Building Bazley's bound for ¹A₁′, ³E′ and ³A₁′ in HeH₃³⁺ (centred triangle, R = 3 bohr)

Two electrons move in the continuum around fixed nuclei: H(1), H(2) and H(3) form an equilateral triangle, at a distance R from He at its centre, where R = 3. In atomic units Ĥ = h₁ + h₂ + 1/r₁₂, with h = −∇²/2 − 2/r_He − 1/r_H(1) − 1/r_H(2) − 1/r_H(3). Energies omit the nuclear repulsion, 3·2/3 + 3·1/5.196 ≈ 2.577. The point group is D3h, with He at (0, 0, 0), H(1) at (3.00, 0, 0), H(2) at (−1.50, 2.60, 0) and H(3) at (−1.50, −2.60, 0). In each of the sectors ¹A₁′ (totally symmetric), ³E′ (transforming like x) and ³A₁′, the levels are E₀ ≤ E₁ ≤ …, with each multiplet counted once. Which configurations carry the lower bound on E₀?

Bounds are rounded outwards (lower ones down, upper ones up). Gaps and percentages come from the printed numbers.

The states of h below −0.576 are counted by the eigenvalues above 1 of its Birman–Schwinger kernel. Expanding that in 2024 Sturmians, with a bound on the rest, shows that eigenvalue number 29 is at most 0.982, so there are only 28: 6×a₁′ + 6×e′ + 3×a₂″ + 3×e″ + a₂′. Gaussian orbitals |i⟩ approximate those, and a₂″ + 2×a₁′ + 2×e′ more, marked °, allow for correlation. Bounds on their residuals prove h ≥ Σ eᵢ|i⟩⟨i| − 0.576(1 − P), where P projects on all 35. These are the main ones used below, with their radius about the centre of charge, their mean inverse distance from each kind of centre (which shows where they sit) and their e:

orbital | √⟨r²⟩ | ⟨1/r_He⟩ | ⟨1/r_H(1)⟩ | e
1a₁′ | 0.868 | 2.00 | 0.33 | −3.0019
1e′ | 2.69 | 0.46 | 0.45 | −1.6273
2a₁′ | 2.90 | 0.50 | 0.46 | −1.5868
1a₂″ | 2.26 | 0.58 | 0.30 | −1.3784
2e′ | 2.9 | 0.47 | 0.39 | −1.2051
3a₁′ | 3.1 | 0.49 | 0.36 | −1.0887
3e′ | 3.8 | 0.38 | 0.29 | −0.9382
4a₁′ | 4.4 | 0.36 | 0.25 | −0.8540
6a₁′ | 5.8 | 0.24 | 0.20 | −0.6118
4a₂″° | 3.0 | 0.91 | 0.28 | −0.4685
7a₁′° | 2.9 | 1.80 | 0.31 | −0.4525
7e′° | 2.9 | 0.79 | 0.44 | −0.3870

Without repulsion a configuration has its bare energy, the sum of its e. A state with an electron outside P is only known to lie above −3.0019 − 0.576 = −3.5779, a ceiling on every bound from these orbitals. Bazley's projection restores part of the repulsion: by Cauchy–Schwarz, 1/r₁₂ is at least the operator that is (Q r₁₂ Q)⁻¹ on a set Q of configurations and 0 elsewhere, so that replacement lowers every level. A bound is set either by an eigenvalue of the matrix inside Q or by something left outside. Q starts from the lowest configuration. Each later step adds the lowest one outside if that holds the bound down, and otherwise the one that gains most at that step. The first few give a certificate: with their bare energies D on a diagonal and a rounded matrix M ≥ Q r₁₂ Q, completing squares in D + M⁻¹ − x leaves as many negative ones as there are eigenvalues below x. That is done with the exact M⁻¹ and shown rounded, without terms under 0.0005, and rounding M and x can leave it a little below the table's row for the same configurations. The conclusions use each table's last row, and not these short certificates.

¹A₁′ has 8·9/2 (a₁′⊗a₁′) + 8·9/2 (e′⊗e′) + 4·5/2 (a₂″⊗a₂″) + 3·4/2 (e″⊗e″) + 1·2/2 (a₂′⊗a₂′) = 89 configurations. From above, 128 correlated Gaussians give −4.9098, which leaves 1.0940 to recover from bare (1a₁′)².

added to Q | its bare energy | bound set by | E₀ ≥ | recovered
(1a₁′)² | −3.0019 − 3.0019 = −6.0038 | Q's matrix | −5.0913 | 83.4%
1a₁′ 2a₁′ | −3.0019 − 1.5868 = −4.5887 | Q's matrix | −5.0745 | 84.9%
1a₁′ 7a₁′° | −3.0019 − 0.4525 = −3.4544 | Q's matrix | −5.0598 | 86.3%
1a₁′ 3a₁′ | −3.0019 − 1.0887 = −4.0906 | Q's matrix | −5.0438 | 87.8%
1a₁′ 4a₁′ | −3.0019 − 0.8540 = −3.8559 | Q's matrix | −5.0303 | 89.0%
1a₁′ 6a₁′ | −3.0019 − 0.6118 = −3.6137 | Q's matrix | −5.0260 | 89.4%
1a₂″ 4a₂″° | −1.3784 − 0.4685 = −1.8469 | Q's matrix | −5.0243 | 89.5%
all 89 |  | Q's matrix | −4.9845 | 93.2%

For the first three, with x = −5.062:

rows of M | rows of M⁻¹, to four decimals | diagonal of D + M⁻¹ − x
1.097  −0.312  −0.206 | 0.9629  0.1150  0.0992 | 0.0211
−0.312  2.843  −0.267 | 0.1150  0.3693  0.0529 | 0.8426
−0.206  −0.267  2.310 | 0.0992  0.0529  0.4479 | 2.0555

The quadratic form is about 2.055(v₃ + 0.048v₁ + 0.026v₂)² + 0.841(v₂ + 0.134v₁)² + 0.0013v₁². Outside Q nothing is below 1a₁′ 3a₁′ at −4.0906, so E₀ ≥ −5.062, against the table's −5.0598.

³E′ has 8·8 (a₁′⊗e′) + 8·7/2 (e′⊗e′) + 8·1 (e′⊗a₂′) + 4·3 (a₂″⊗e″) + 3·2/2 (e″⊗e″) = 115 configurations. From above, 128 correlated Gaussians give −4.2341, which leaves 0.3951 to recover from bare 1a₁′ 1e′.

added to Q | its bare energy | bound set by | E₀ ≥ | recovered
1a₁′ 1e′ | −3.0019 − 1.6273 = −4.6292 | Q's matrix | −4.2601 | 93.4%
1a₁′ 3e′ | −3.0019 − 0.9382 = −3.9401 | Q's matrix | −4.2539 | 95.0%
1e′ 2a₁′ | −1.6273 − 1.5868 = −3.2141 | Q's matrix | −4.2518 | 95.5%
1a₁′ 2e′ | −3.0019 − 1.2051 = −4.2070 | Q's matrix | −4.2505 | 95.8%
1e′ 2e′ | −1.6273 − 1.2051 = −2.8324 | Q's matrix | −4.2493 | 96.2%
2a₁′ 2e′ | −1.5868 − 1.2051 = −2.7919 | Q's matrix | −4.2483 | 96.4%
2a₁′ 3e′ | −1.5868 − 0.9382 = −2.5250 | Q's matrix | −4.2473 | 96.7%
all 115 |  | Q's matrix | −4.2402 | 98.5%

For the first three, with x = −4.254:

rows of M | rows of M⁻¹, to four decimals | diagonal of D + M⁻¹ − x
2.72  −0.55  −0.29 | 0.3818  0.0569  0.0244 | 0.0066
−0.55  3.67  0.04 | 0.0569  0.2810  0.0012 | 0.5949
−0.29  0.04  4.44 | 0.0244  0.0012  0.2268 | 1.2667

The quadratic form is about 1.267(v₃ + 0.019v₁ + 0.001v₂)² + 0.595(v₂ + 0.096v₁)² + 0.0006v₁². Outside Q nothing is below 1a₁′ 2e′ at −4.2070, so E₀ ≥ −4.254, against the table's −4.2518.

³A₁′ has 8·7/2 (a₁′⊗a₁′) + 8·7/2 (e′⊗e′) + 4·3/2 (a₂″⊗a₂″) + 3·2/2 (e″⊗e″) = 65 configurations. From above, 256 correlated Gaussians give −4.2174, which leaves 0.3713 to recover from bare 1a₁′ 2a₁′.

added to Q | its bare energy | bound set by | E₀ ≥ | recovered
1a₁′ 2a₁′ | −3.0019 − 1.5868 = −4.5887 | Q's matrix | −4.2422 | 93.3%
1a₁′ 4a₁′ | −3.0019 − 0.8540 = −3.8559 | Q's matrix | −4.2361 | 95.0%
1a₁′ 7a₁′° | −3.0019 − 0.4525 = −3.4544 | Q's matrix | −4.2329 | 95.8%
1a₁′ 3a₁′ | −3.0019 − 1.0887 = −4.0906 | Q's matrix | −4.2308 | 96.4%
1e′ 2e′ | −1.6273 − 1.2051 = −2.8324 | Q's matrix | −4.2295 | 96.7%
1e′ 3e′ | −1.6273 − 0.9382 = −2.5655 | Q's matrix | −4.2281 | 97.1%
1e′ 7e′° | −1.6273 − 0.3870 = −2.0143 | Q's matrix | −4.2268 | 97.5%
all 65 |  | Q's matrix | −4.2232 | 98.4%

For the first three, with x = −4.234:

rows of M | rows of M⁻¹, to four decimals | diagonal of D + M⁻¹ − x
2.89  −0.58  −0.22 | 0.3633  0.0636  0.0587 | 0.0086
−0.58  4.19  −0.95 | 0.0636  0.2734  0.1145 | 0.6515
−0.22  −0.95  2.39 | 0.0587  0.1145  0.4693 | 1.2489

The quadratic form is about 1.249(v₃ + 0.047v₁ + 0.092v₂)² + 0.641(v₂ + 0.091v₁)² + 0.0005v₁². Outside Q nothing is below 1a₁′ 3a₁′ at −4.0906, so E₀ ≥ −4.234, against the table's −4.2329.

Taking out of the full Q every configuration with an orbital of one symmetry lowers the bounds by:

orbitals | ¹A₁′ | ³E′ | ³A₁′
a₁′ | 1.0193 (to bare (1a₁′)²) | 0.3890 (to bare 1a₁′ 1e′) | 0.3655 (to bare 1a₁′ 2a₁′)
e′ | 0.0228 | 0.3890 (to bare 1a₁′ 1e′) | 0.0060
a₂″ | 0.0111 | 0.0007 | 0.0008
e″ | under 0.0001 | 0.0007 | under 0.0001
a₂′ | under 0.0001 | 0.0001 | unused

The full bounds took 24 s. In the vector that attains each (uncertified), the slack comes from the projected repulsion and from replacing h by e. Those two parts reach from the unrounded bound up to that vector's own true energy, and so need not add up to the gap to the Gaussians' upper bound. That gap is also given relative to the ionization energy (the ion's ground energy, from a separate trial function, less this level's upper bound: −3.001 + 4.909 = 1.908 for ¹A₁′, −3.001 + 4.234 = 1.233 for ³E′, −3.001 + 4.217 = 1.216 for ³A₁′).

sector | leading weights | true − projected repulsion | ⟨h₁ + h₂⟩ − bare | gap
¹A₁′ | (1a₁′)² 0.947, 1a₁′ 2a₁′ 0.035, 1a₁′ 3a₁′ 0.0069 | 1.0091 − 0.9275 = 0.0816 | 0.0091 | 0.0747 (3.9%)
³E′ | 1a₁′ 1e′ 0.954, 1a₁′ 2e′ 0.031, 1a₁′ 3e′ 0.012 | 0.3693 − 0.3641 = 0.0052 | 0.0021 | 0.0061 (0.49%)
³A₁′ | 1a₁′ 2a₁′ 0.976, 1a₁′ 3a₁′ 0.011, 1a₁′ 4a₁′ 0.0089 | 0.3542 − 0.3495 = 0.0047 | 0.0044 | 0.0058 (0.48%)